Density-matrix bounds for hydrogen sulfide (H₂S) as its S–H bonds stretch, (8e, 6o)

The model geometry is C2v, with these bond lengths in Å: each S–H 1.35. Angle: H1–S–H2 92°. From there S–H1 and S–H2 are set to r = 1.1, 1.35, 1.6, 2, 2.3, 2.7 and 3.4 Å, the pieces moving rigidly. At each point H is the Coulomb Hamiltonian of 8 electrons in the 6 natural orbitals of a ¹A₁ CASSCF/cc-pVDZ solution, with 5 inner orbitals (3 a₁, 1 b₁, 1 b₂) kept full. This finite model is defined by its integrals in double precision, and its lower bounds say nothing about the continuum.

Orbitals at 1.35 Å (C2v labels; main atomic weights):
1 (b₁): S 3pπ
2 (a₁): mainly s; S 3s 85%, H 1s 12%
3 (a₁): σ(S–H); S 3p 67%, H 1s 31%
4 (b₂): σ(S–H); S 3p 51%, H 1s 47%
5 (b₂): σ*(S–H); H 1s 50%, S 3p 48%
6 (a₁): σ*(S–H); H 1s 51%, S 3p 29%

E(r) is H's lowest singlet eigenvalue, in millihartree (mEh) from −398.694 hartree. The correlation energy will mean its depth below the restricted Hartree–Fock solution of H that is reached from Φ, the closed-shell determinant of these orbitals with most weight in that state. How do the lower bounds hold up along this path, and do MP2 or coupled cluster fall below them?

Energy bounds are rounded outwards (lower ones down, upper ones up), and MP2, CCSD and CCSD(T) energies towards E. The bounds' gaps, and the percentages that follow, come from the printed numbers.

⟨H⟩ is linear in the one- and two-electron density matrices (the moments), so its minimum under conditions that every state obeys is a lower bound, here certified in interval arithmetic. The minimizing moments are called the optimum. With annihilators a, occupations n = a†a and their total N, ⟨B†B⟩ ≥ 0 for any linear combination B of monomials aa (D), a†a† (Q) or a†a (G). For aaa (T1) or a†aa (T2), the three-electron terms cancel in ⟨B†B + BB†⟩ ≥ 0. The moments are spin-invariant, and obey the sum rules ⟨X(N − 8)⟩ = ⟨XS_z⟩ = 0 for X = 1 or a†a.

Full CI gives the trial state Ψ (¹A₁), which is numerically exact, so the gaps below are the lower bounds' own slack.
r | natural occupations | weight of Φ | correlation energy | E ≤
1.1 Å | 2.00 2.00 1.99 1.98 0.02 0.01 | 0.98 | 27.8 | 67.842
1.35 Å | 2.00 2.00 1.98 1.97 0.03 0.02 | 0.97 | 36.0 | −35.955
1.6 Å | 2.00 2.00 1.95 1.95 0.06 0.05 | 0.95 | 52.3 | −3.067
2 Å | 2.00 2.00 1.85 1.84 0.16 0.16 | 0.85 | 94.3 | 94.824
2.3 Å | 2.00 2.00 1.70 1.69 0.31 0.31 | 0.72 | 140 | 149.434
2.7 Å | 2.00 2.00 1.44 1.43 0.57 0.56 | 0.50 | 216 | 186.287
3.4 Å | 2.00 2.00 1.14 1.14 0.86 0.86 | 0.27 | 322 | 200.846

Lower bounds, with each gap as a share of the correlation energy:
r | DQ | DQG | DQG+T1 | DQG+T1+T2
1.1 Å | 23.7 (159%) | 66.424 (5.1%) | 67.050 (2.8%) | 67.831 (0.040%)
1.35 Å | −53.99 (50%) | −37.241 (3.6%) | −36.575 (1.7%) | −35.961 (0.017%)
1.6 Å | −39.8 (70%) | −4.957 (3.6%) | −3.912 (1.6%) | −3.080 (0.025%)
2 Å | 16.9 (83%) | 91.84 (3.2%) | 93.691 (1.2%) | 94.749 (0.080%)
2.3 Å | 32.1 (84%) | 145.38 (2.9%) | 148.072 (0.97%) | 149.292 (0.10%)
2.7 Å | 12.6 (80%) | 182.04 (2.0%) | 185.129 (0.54%) | 186.145 (0.066%)
3.4 Å | −27 (71%) | 199.786 (0.33%) | 200.675 (0.053%) | 200.817 (0.0090%)
mean seconds | 0.06 | 0.1 | 0.2 | 0.6

Next is the DQG optimum, uncertified. An eigenvalue is the least value of a condition's mean square over B with coefficients of norm 1 (– if above −10⁻⁵).
r | DQG gap | largest difference from Ψ's occupations | T1 eigenvalue | T2 eigenvalue | gap closed by T1
1.1 Å | 1.418 | 0.0017 | −0.0018 | −0.0028 | 44%
1.35 Å | 1.286 | 0.0019 | −0.00095 | −0.0024 | 52%
1.6 Å | 1.890 | 0.0039 | −0.0021 | −0.0045 | 55%
2 Å | 2.984 | 0.0072 | −0.010 | −0.019 | 62%
2.3 Å | 4.054 | 0.0083 | −0.022 | −0.039 | 66%
2.7 Å | 4.247 | 0.018 | −0.047 | −0.081 | 73%
3.4 Å | 1.060 | 0.036 | −0.073 | −0.12 | 84%

At 1.35 Å, Ψ has the leading weights |222200⟩ 0.973, |221111⟩ 0.010, |222020⟩ 0.0059 (digits are occupations of that point's natural orbitals, in order). The DQG optimum violates T2, for example on orbitals 3, 4 [σ(S–H)] and 5, 6 [σ*(S–H)]. Take B₁ = a†₅↓a₆↑a₄↑ and B₂ = a†₆↓a₆↑a₃↑ (braces are anticommutators).
rounded mean of | Ψ | DQG
{B₁†, B₁} = n₄↑(1−n₅↓)n₆↑ + (1−n₄↑)n₅↓(1−n₆↑) = n₅↓ − n₄↑n₅↓ + n₄↑n₆↑ − n₅↓n₆↑ | 0.0097 | 0.0102
{B₂†, B₂} = n₃↑n₆↑(1−n₆↓) + (1−n₃↑)(1−n₆↑)n₆↓ | 0.0050 | 0.0040
{B₁†, B₂} = −[n₆↑ + (1−n₆↑)]a†₄↑a†₆↓a₅↓a₃↑ = −a†₄↑a†₆↓a₅↓a₃↑ | 0.0064 | 0.0070
In the last column the cross term's size exceeds the Cauchy–Schwarz limit √(0.0102×0.0040) = 0.0064. For B = B₁ − 2B₂, ⟨B†B + BB†⟩ = 0.0102 + 4×0.0040 − 4×0.0070 = −0.0018, against 0.0041 in Ψ. Alone, this 2×2 block gives E ≥ −37.127, closing 8.9% of the gap.

That optimum also violates T1, for example on orbitals 3, 4 [σ(S–H)] and 6 [σ*(S–H)]. Take B₁ = a₆↑a₄↓a₄↑ and B₂ = a₆↑a₃↓a₃↑.
rounded mean of | Ψ | DQG
{B₁†, B₁} = n₄↑n₄↓n₆↑ + (1−n₄↑)(1−n₄↓)(1−n₆↑) = 1 − n₄↑ − n₄↓ − n₆↑ + n₄↑n₄↓ + n₄↑n₆↑ + n₄↓n₆↑ | 0.0097 | 0.0102
{B₂†, B₂} = n₃↑n₃↓n₆↑ + (1−n₃↑)(1−n₃↓)(1−n₆↑) | 0.0062 | 0.0036
{B₁†, B₂} = [n₆↑ + (1−n₆↑)]a†₄↑a†₄↓a₃↓a₃↑ = a†₄↑a†₄↓a₃↓a₃↑ | 0.0068 | 0.0067
In the last column the cross term's size exceeds the Cauchy–Schwarz limit √(0.0102×0.0036) = 0.0061. For B = B₁ − 2B₂, ⟨B†B + BB†⟩ = 0.0102 + 4×0.0036 − 4×0.0067 = −0.0022, against 0.0073 in Ψ. Alone, this 2×2 block gives E ≥ −37.189, closing 4.0% of the gap.

At 2.7 Å, where the DQG gap is largest in mEh, Ψ has the leading weights |222200⟩ 0.500, |221111⟩ 0.193, |222020⟩ 0.114. The DQG optimum violates T2, for example on orbitals 4 [σ(S–H)] and 5, 6 [σ*(S–H)]. Take B₁ = a†₅↓a₆↑a₄↑ and B₂ = a†₆↓a₅↑a₄↑.
rounded mean of | Ψ | DQG
{B₁†, B₁} = n₄↑(1−n₅↓)n₆↑ + (1−n₄↑)n₅↓(1−n₆↑) = n₅↓ − n₄↑n₅↓ + n₄↑n₆↑ − n₅↓n₆↑ | 0.225 | 0.204
{B₂†, B₂} = n₄↑n₅↑(1−n₆↓) + (1−n₄↑)(1−n₅↑)n₆↓ | 0.016 | 0.000
{B₁†, B₂} = −[n₄↑ + (1−n₄↑)]a†₆↑a†₆↓a₅↓a₅↑ = −a†₆↑a†₆↓a₅↓a₅↑ | −0.059 | −0.087
In the last column B₂ has a mean square of about zero, which by Cauchy–Schwarz leaves no room for such a cross term. For B = B₁ + 2B₂, ⟨B†B + BB†⟩ = 0.204 + 4×0.000 − 4×0.087 = −0.144, against 0.053 in Ψ. Alone, this 2×2 block gives E ≥ 182.94, closing 21% of the gap.

That optimum also violates T1, for example on orbitals 3 [σ(S–H)] and 5, 6 [σ*(S–H)]. Take B₁ = a₅↓a₅↑a₃↑ and B₂ = a₆↓a₆↑a₃↑.
rounded mean of | Ψ | DQG
{B₁†, B₁} = n₃↑n₅↑n₅↓ + (1−n₃↑)(1−n₅↑)(1−n₅↓) = 1 − n₃↑ − n₅↑ − n₅↓ + n₃↑n₅↑ + n₃↑n₅↓ + n₅↑n₅↓ | 0.225 | 0.204
{B₂†, B₂} = n₃↑n₆↑n₆↓ + (1−n₃↑)(1−n₆↑)(1−n₆↓) | 0.016 | 0.001
{B₁†, B₂} = [n₃↑ + (1−n₃↑)]a†₅↑a†₅↓a₆↓a₆↑ = a†₅↑a†₅↓a₆↓a₆↑ | 0.059 | 0.087
In the last column the cross term's size exceeds the Cauchy–Schwarz limit √(0.204×0.001) = 0.014. For B = B₁ − 2B₂, ⟨B†B + BB†⟩ = 0.204 + 4×0.001 − 4×0.087 = −0.140, against 0.053 in Ψ. Alone, this 2×2 block gives E ≥ 182.92, closing 21% of the gap.

At 3.4 Å, Ψ has the leading weights |222200⟩ 0.274, |221111⟩ 0.242, |222020⟩ 0.177. The DQG optimum violates T1, for example on orbitals 4 [σ(S–H)] and 5, 6 [σ*(S–H)]. Take B₁ = a₆↓a₆↑a₄↑ and B₂ = a₅↓a₅↑a₄↑.
rounded mean of | Ψ | DQG
{B₁†, B₁} = n₄↑n₆↑n₆↓ + (1−n₄↑)(1−n₆↑)(1−n₆↓) = 1 − n₄↑ − n₆↑ − n₆↓ + n₄↑n₆↑ + n₄↑n₆↓ + n₆↑n₆↓ | 0.351 | 0.244
{B₂†, B₂} = n₄↑n₅↑n₅↓ + (1−n₄↑)(1−n₅↑)(1−n₅↓) | 0.001 | −0.001
{B₁†, B₂} = [n₄↑ + (1−n₄↑)]a†₆↑a†₆↓a₅↓a₅↑ = a†₆↑a†₆↓a₅↓a₅↑ | 0.014 | 0.120
The last column's −0.001 for B₂ is already impossible, and the cross term makes it worse. For B = B₁ − 2B₂, ⟨B†B + BB†⟩ = 0.244 − 4×0.001 − 4×0.120 = −0.240, against 0.299 in Ψ. Alone, this 2×2 block, the better of two tried, gives E ≥ 200.012, closing 21% of the gap.

MP2, CCSD (iterated from the CISD amplitudes) and CCSD(T) are floating-point values for the same H, on the restricted Hartree–Fock solution that Φ relaxes to. A value below a lower bound is marked with the first rung that shows it. A – means that the method was not run, the reference being too poor, or did not converge. Unmarked values lie above E.
r | HOMO–LUMO gap (hartree) | MP2 | CCSD | CCSD(T)
1.1 Å | 0.79 | 74.3 | 67.974 | 67.875
1.35 Å | 0.72 | −24.1 | −35.905 | −35.941
1.6 Å | 0.60 | 16.4 | −2.996 | −3.040
2 Å | 0.45 | 135.3 | 94.972 | 94.887
2.3 Å | 0.38 | 212.9 | 148.91 < DQG+T1+T2 | 148.77 < DQG+T1+T2
2.7 Å | 0.30 | 282.6 | 177.7 < DQG | 177.5 < DQG
3.4 Å | 0.13 | 316.7 | – | –
CCSD is below this H's exact energy at 2.3 Å and 2.7 Å, at 2.7 Å by at least 186.145 − 177.7 = 8.445 mEh (3.9% of the correlation energy). CCSD(T) is below this H's exact energy at 2.3 Å and 2.7 Å, at 2.7 Å by at least 186.145 − 177.5 = 8.645 mEh (4.0% of the correlation energy).

One point's lower bound and another's upper bound enclose E(3.4 Å) − E(1.35 Å), which the trial energies put at 236.801.
conditions | at least | at most | width over that
DQG | 199.786 − (−35.955) = 235.741 | 200.846 − (−37.241) = 238.087 | 0.99%
DQG+T1 | 200.675 − (−35.955) = 236.63 | 200.846 − (−36.575) = 237.421 | 0.33%
DQG+T1+T2 | 200.817 − (−35.955) = 236.772 | 200.846 − (−35.961) = 236.807 | 0.015%
DQG proves that 1.35 Å is the lowest of these points in this orbital space, whereas DQ cannot rule out 1.6 Å.